Casimir bounds for a Heisenberg magnet in a field on a bow tie

Site i has spin sᵢ and spin vector Sᵢ (ħ = 1). Enclose the lowest eigenvalue E₀ of
  (a) H = 3S₁·S₂ + S₁·S₃ + S₂·S₃ + S₃·S₄ + S₃·S₅ + 3S₄·S₅ − 4Σᵢ Sᵢᶻ, with all spins 1
  (b) H = 4S₁·S₂ + 5S₁·S₃ + 5S₂·S₃ + 5S₃·S₄ + 5S₃·S₅ + 4S₄·S₅ − 4Σᵢ Sᵢᶻ, with all spins 1/2

(a) Giving each term its own lowest eigenvalue, E₀ ≥ −40. Larger blocks can do better, and the addition of angular momenta solves some of them.

Two groups of sites whose spins add up to p and q have, at total spin S, a scalar product of at least [S(S+1) − p(p+1) − q(q+1)]/2. When a block's field μ equals one of its allowed values of S, S(S+1)/2 − μS is least there. Allowing single bonds to take shares of the field, write H as the sum of the left sides in
  3[S₁·S₂ − (S₁ + S₂)ᶻ] ≥ 3[(2 − 2·2)/2 − 1] = −6
  S₁·S₃ − (S₁ + S₃)ᶻ ≥ (2 − 2·2)/2 − 1 = −2
  S₂·S₃ − (S₂ + S₃)ᶻ ≥ −2
  S₃·S₄ − (S₃ + S₄)ᶻ ≥ −2
  S₃·S₅ − (S₃ + S₅)ᶻ ≥ −2
  3[S₄·S₅ − (S₄ + S₅)ᶻ] ≥ −6
The shared terms add up: −3 − 1 = −4 for S₁ᶻ, S₂ᶻ; −1 − 1 − 1 − 1 = −4 for S₃ᶻ; −1 − 3 = −4 for S₄ᶻ, S₅ᶻ. So E₀ ≥ −20. Allowing stars (a site with some of its neighbours) gains nothing.

Over all pairs of a group with total spin S, Σ Sᵢ·Sⱼ = [S(S+1) − Σ sᵢ(sᵢ+1)]/2. Allowing fully connected groups, write H as the sum of the left sides in
  2[S₁·S₂ − (S₁ + S₂)ᶻ] ≥ 2[(2 − 2·2)/2 − 1] = −4
  2[S₄·S₅ − (S₄ + S₅)ᶻ] ≥ −4
  S₁·S₂ + S₁·S₃ + S₂·S₃ − 2(S₁ + S₂ + S₃)ᶻ ≥ (6 − 3·2)/2 − 4 = −4
  S₃·S₄ + S₃·S₅ + S₄·S₅ − 2(S₃ + S₄ + S₅)ᶻ ≥ −4
Here 2 + 1 = 3 for S₁·S₂, S₄·S₅; −2 − 1·2 = −4 for S₁ᶻ, S₂ᶻ, S₄ᶻ, S₅ᶻ; −1·2 − 1·2 = −4 for S₃ᶻ. So E₀ ≥ −16.

For an upper bound, take the state with
  the singlets S₁·S₂ = S₄·S₅ = −2
  S₃ᶻ = 1
A bond between separate factors of the state gives ⟨Sᵢᶻ⟩⟨Sⱼᶻ⟩. This gives ⟨H⟩ = 3·(−2) + 3·(−2) − 4 = −16. The bounds meet, so E₀ = −16.

(b) Term by term, E₀ ≥ −31.

If the spins of two groups of sites add up to p ≥ q, the scalar product of their spin vectors is at least −q(p + 1). Allowing single bonds to take shares of the field, write H as the sum of the left sides in
  4[S₁·S₂ − (S₁ + S₂)ᶻ] ≥ 4[(2 − 2·(3/4))/2 − 1] = −3
  5S₁·S₃ ≥ −5·(1/2)·(3/2) = −15/4
  5S₂·S₃ ≥ −15/4
  3S₃·S₄ ≥ −3·(1/2)·(3/2) = −9/4
  2[S₃·S₄ − (S₃ + S₄)ᶻ] ≥ 2[(2 − 2·(3/4))/2 − 1] = −3/2
  3S₃·S₅ ≥ −9/4
  2[S₃·S₅ − (S₃ + S₅)ᶻ] ≥ −3/2
  2S₄·S₅ ≥ −2·(1/2)·(3/2) = −3/2
  2[S₄·S₅ − (S₄ + S₅)ᶻ] ≥ −3/2
Here 3 + 2 = 5 for S₃·S₄, S₃·S₅; −2 − 2 = −4 for S₃ᶻ, S₄ᶻ, S₅ᶻ; 2 + 2 = 4 for S₄·S₅. So E₀ ≥ −21.

Allowing stars, write H as the sum of the left sides in
  3[S₁·S₂ − (S₁ + S₂)ᶻ] ≥ 3[(2 − 2·(3/4))/2 − 1] = −9/4
  S₁·S₃ − (S₁ + S₃)ᶻ ≥ (2 − 2·(3/4))/2 − 1 = −3/4
  S₂·S₃ − (S₂ + S₃)ᶻ ≥ −3/4
  S₃·S₄ − (S₃ + S₄)ᶻ ≥ −3/4
  S₃·S₅ − (S₃ + S₅)ᶻ ≥ −3/4
  3[S₄·S₅ − (S₄ + S₅)ᶻ] ≥ −9/4
  (1/2)S₁·(S₂ + S₃) ≥ −(1/2)·(1/2)·2 = −1/2
  (1/2)S₂·(S₁ + S₃) ≥ −1/2
  (7/2)S₃·(S₁ + S₂ + S₄ + S₅) ≥ −(7/2)·(1/2)·3 = −21/4
  (1/2)S₄·(S₃ + S₅) ≥ −1/2
  (1/2)S₅·(S₃ + S₄) ≥ −1/2
Here 3 + 1/2 + 1/2 = 4 for S₁·S₂, S₄·S₅; −3 − 1 = −4 for S₁ᶻ, S₂ᶻ; 1 + 1/2 + 7/2 = 5 for S₁·S₃, S₂·S₃; −1 − 1 − 1 − 1 = −4 for S₃ᶻ; 1 + 7/2 + 1/2 = 5 for S₃·S₄, S₃·S₅; −1 − 3 = −4 for S₄ᶻ, S₅ᶻ. So E₀ ≥ −59/4 = −14.75.

Allowing fully connected groups, write H as the sum of the left sides in
  2[S₁·S₂ − (S₁ + S₂)ᶻ] ≥ −3/2
  2[S₄·S₅ − (S₄ + S₅)ᶻ] ≥ −3/2
  3S₃·(S₁ + S₂ + S₄ + S₅) ≥ −3·(1/2)·3 = −9/2
  (2/3)[S₁·S₂ + S₁·S₃ + S₂·S₃] ≥ (2/3)(3/4 − 3·(3/4))/2 = −1/2
  (4/3)[S₁·S₂ + S₁·S₃ + S₂·S₃ − (3/2)(S₁ + S₂ + S₃)ᶻ] ≥ (4/3)[(15/4 − 3·(3/4))/2 − 9/4] = −2
  (2/3)[S₃·S₄ + S₃·S₅ + S₄·S₅] ≥ −1/2
  (4/3)[S₃·S₄ + S₃·S₅ + S₄·S₅ − (3/2)(S₃ + S₄ + S₅)ᶻ] ≥ −2
Here 2 + 2/3 + 4/3 = 4 for S₁·S₂, S₄·S₅; −2 − (4/3)·(3/2) = −4 for S₁ᶻ, S₂ᶻ, S₄ᶻ, S₅ᶻ; 3 + 2/3 + 4/3 = 5 for S₁·S₃, S₂·S₃, S₃·S₄, S₃·S₅; −(4/3)·(3/2) − (4/3)·(3/2) = −4 for S₃ᶻ. So E₀ ≥ −25/2 = −12.5.

For an upper bound, take the state with
  S₁ + S₂ + S₄ + S₅ (spin 2) and S₃ coupled to spin 3/2 up, with scalar product −3/2 and ⟨S₁ᶻ⟩ = ⟨S₂ᶻ⟩ = ⟨S₄ᶻ⟩ = ⟨S₅ᶻ⟩ = 9/20, ⟨S₃ᶻ⟩ = −3/10
In a group of sites at its largest spin p, Sᵢ acts as sᵢ/p times the group's spin, and an inner bond gives sᵢsⱼ. The moments follow from a rule: if spins p and q are coupled to total spin S with Sᶻ = S, the first has the mean z component [S(S+1) + p(p+1) − q(q+1)]/(2S + 2). This gives ⟨H⟩ = 4·(1/4) + 5·(−3/8) + 5·(−3/8) + 5·(−3/8) + 5·(−3/8) + 4·(1/4) − 4·(3/2) = −23/2 = −11.5.

Hence −12.5 ≤ E₀ ≤ −11.5, a gap of 8.7% of the trial energy's depth below the spectrum's mean (at 0). Numerically (uncertified) E₀ ≈ −11.5000, so the lower bound has all of the slack.